Barta's bound for the XXZ model on an 11-site fragment of the square lattice

For 11 spins 1/2, H = Σ (SᵢˣSⱼˣ + SᵢʸSⱼʸ + 0.5 SᵢᶻSⱼᶻ) over 14 bonds: 1–3, 2–3, 3–4, 3–6, 4–5, 4–7, 5–8, 6–7, 6–9, 7–8, 7–10, 8–11, 9–10, 10–11. Bound the lowest energy E with total Sᶻ = 1/2, and the step from E to the lowest energy with Sᶻ = 3/2.

Bounds are rounded outwards (lower ones down, upper ones up) unless marked “about”, and the stars' minima are rounded down. Errors and the step's range come from the printed bounds.

Rotating the sublattice {3,5,7,9,11} by π about z (Marshall) makes every exchange element −1/2, so E ≥ min Hψ/ψ for any ψ > 0 on the 462 configurations with 5 spins down. If a counts antiparallel bonds, ψ = 1 has Hψ/ψ = 1.75 − 0.75a. As a is at most 14 and averages 14×2×5×6/(11×10) = 84/11, −8.75 ≤ E ≤ −3.977.

Take ψ = tᵃ with t = 1.24. Exchanging an antiparallel bond's spins adds −½t^(the change in a) to the diagonal energy. The worst configuration at each a:
a | configurations | down spins of the worst | Hψ/ψ
14 | 1 | {3,5,7,9,11} | −1.75 − ½(8t⁻³ + 6t⁻⁵) ≥ −4.872
13 | 2 | {1,4,6,8,10} | −1.5 − ½(t⁻¹ + 8t⁻³ + 4t⁻⁵) ≥ −4.684
12 | 1 | {3,4,6,8,10} | −1.25 − ½(2t + 2t⁻¹ + 6t⁻³ + 2t⁻⁵) ≥ −5.212
11 | 20 | {3,5,6,8,10} | −1 − ½(t + 7t⁻¹ + 3t⁻³) ≥ −5.230
10 | 40 | {3,4,8,9,11} | −0.75 − ½(3t + 7t⁻¹) ≥ −5.433
9 | 58 | {3,4,5,9,11} | −0.5 − ½(t⁵ + t + 7t⁻¹) ≥ −5.409
8 | 123 | {1,2,7,8,10} | −0.25 − ½(2t³ + 4t + 2t⁻¹) ≥ −5.444
7 | 110 | {3,4,6,7,8} | −½(t⁵ + t³ + 4t + t⁻¹) ≥ −5.303
6 | 55 | {3,4,5,6,9} | 0.25 − ½(4t³ + 2t) ≥ −4.804
5 | 44 | {1,3,4,6,7} | 0.5 − ½(5t³) ≥ −4.267
4 | 6 | {5,8,9,10,11} | 0.75 − ½(4t³) ≥ −3.064
3 | 2 | {1…5} | 1 − ½(2t⁵ + t³) ≥ −2.885
So E ≥ −5.444. Raising t worsens the row a = 8, and lowering it a = 10. Numerically, those values of a hold 19% and 21% of the true state's weight.

For comparison, a star of d bonds with Sᶻ = m has its lowest level at −Δ/4 − ½√((d+1)²/4 + (Δ² − 1)m²) if |m| ≤ (d − 1)/2, where Δ = 0.5 is the zz coupling. Its polarized states, at Δd/4, lie higher. H is the sum of the stars of 2 and 4 bonds around {3,5,7,9,11}, with the minima −0.125 − ½√(1.5² − 0.75×0.5²) and −0.125 − ½√(2.5² − 0.75×0.5²), so E ≥ −3×0.844 − 2×1.357 = −5.246.

The eigenvector certifies −4.70189 ≤ E ≤ −4.70188. Barta's and Rayleigh's bounds, each optimized, with parameters counted after symmetry and errors relative to that upper end:
  tᵃ (1 parameter): −5.434 (16%) and −4.553 (3.2%)
  a factor per bond and site (13 parameters): −5.052 (7.4%) and −4.628 (1.6%)
  + pairs at distance 2 (24 parameters, 0.1 s): −4.908 (4.4%) and −4.682 (0.42%)
  + all pairs (27 parameters): −4.846 (3.1%) and −4.689 (0.27%)
Rayleigh's best t is about 1.281, and at its unrounded value Barta's bound is about −5.7.

With 4 spins down, such functions give [−4.506, −4.3554]. So by them alone the step lies between −4.506 + 4.689 = 0.183 and −4.3554 + 4.846 = 0.4906. That sector's eigenvector certifies [−4.36286, −4.36285], and the two eigenvectors narrow the difference to [0.33902, 0.33904].